Is there a gap in a qutrit chain with the moves 02 ↔ 11 and 21 ↔ 22?

Each site of an infinite chain has the states |0⟩, |1⟩, |2⟩, and H = Σhᵢ, where hᵢ acts on 2 consecutive sites as P₁ + P₂, with orthogonal projectors on
P₁: 2|02⟩ − |11⟩
P₂: |21⟩ + 3|22⟩
Bound Δ, the infimum of the positive spectrum over all finite defects and domain walls between zero-energy states.

All bounds are rounded outwards (lower ones down, upper ones up). The percentage width comes from the printed bounds.

Up to period 3, the repeating patterns on which no term acts are 0, 01, 001 and 012.

Upper bounds. H maps a finite defect in such patterns only to other shapes and positions of it, and any positive level among these is at least Δ. A search of hundreds of defects for low levels gave these examples:
- …000 21 000…, …000 22 000…, …000 111 000…, …000 112 000… and …000 102 000… form a closed class, which stays in place. On it 10H = [[9,3,−4,0,0], [3,17,0,−4,0], [−4,0,4,0,−4], [0,−4,0,2,0], [0,0,−4,0,8]]. Here there is 1 zero mode, and the next level is at most 0.1033, a root of 625x⁴ − 2500x³ + 3225x² − 1450x + 118.
- …000 1202 000…, …000 1211 000…, …000 1221 000…, …000 1222 000… and …000 1212 000… form a closed class, which stays in place. On it 10H = [[8,−4,0,0,0], [−4,3,3,0,0], [0,3,10,3,0], [0,0,3,18,3], [0,0,0,3,1]]. Here there is 1 zero mode, and the next level is at most 0.05025, a root of 5000x⁴ − 20000x³ + 25400x² − 10800x + 481.
- …000 12021 000… belongs to a closed class of 12 shapes, which stays in place. Here there is 1 zero mode, and the next level is at most 0.0498180.

On 3 sites, h₁+h₂ splits the strings on which it acts into connected classes:
002 011 (and 3 more with this spectrum): [[4,−2], [−2,1]]/5, eigenvalues 0, 1
021 022 102 111 112: [[9,3,0,−4,0], [3,17,0,0,−4], [0,0,8,−4,0], [−4,0,−4,4,0], [0,−4,0,0,2]]/10, characteristic polynomial x(625x⁴ − 2500x³ + 3225x² − 1450x + 118), eigenvalues 0, 0.103, 0.811, 1.19, 1.90
202 211 212 221 222: [[8,−4,0,0,0], [−4,3,0,3,0], [0,0,1,0,3], [0,3,0,10,3], [0,0,3,3,18]]/10, characteristic polynomial x(5000x⁴ − 20000x³ + 25400x² − 10800x + 481), eigenvalues 0, 0.0502, 0.866, 1.13, 1.95

Lower bounds. Let εₘ be the least nonzero level of m consecutive terms with open ends. Terms more than 1 apart commute, so their products are ≥ 0, and ‖h‖ ≤ 1. Squaring the block and adding its translates, as Knabe did, then gives Δ ≥ (mεₘ − 1)/(m − 1), which no length below makes positive. More flexibly, a semidefinite program makes Σᵢⱼhᵢhⱼ/(m − |i − j|) − γΣhᵢ/m + Y⊗1 − 1⊗Y ≥ 0 on the block, where Y acts on the excited states of m − 1 terms, within each class of strings that they connect. Over all translates Y cancels and only distant products are missing, so H² ≥ γH and Δ ≥ γ.
m | largest matrix | εₘ ≥ | in the class of | unknowns in Y | γ | seconds
2 | 5 | 0.0502 | 202 | 2 | fails (≈ −0.90) | 0.02
3 | 12 | 0.0498 | 2021 | 24 | 0.0444 | 0.08
4 | 29 | 0.0498 | 12021 | 182 | 0.049801 | 0.2
5 | 70 | 0.0498 | 012021 | 1212 | 0.0498179 | 1
6 | 169 | 0.0498 | 0012021 | – | not run | 0.2

What mattered at m = 5. Each version of that inequality is limited by a worst block state (uncertified), whose products at distance 0, 1, … add up to about the best γ, in units of its energy. With Y = 0 it has 22, 32, 14, 18, 14% of its energy on successive terms (averaged over degenerate states), whereas Y forces equal shares.
version | % of its energy in the leading parts of h | products by distance | γ
Y = 0 | P₂: 100, the rest: <1 | 1.000, −1.187, ≈0, ≈0, ≈0 | none
no products beyond distance 1 | P₂: 66, P₁: 34 | 1.0000, −0.9708 | 0.0291
full | P₂: 100, the rest: <1 | 1.0000, −0.9546, 0.0044, ≈0, ≈0 | 0.0498179

So 0.0498179 ≤ Δ ≤ 0.0498180, a width of under 0.001% of the upper bound.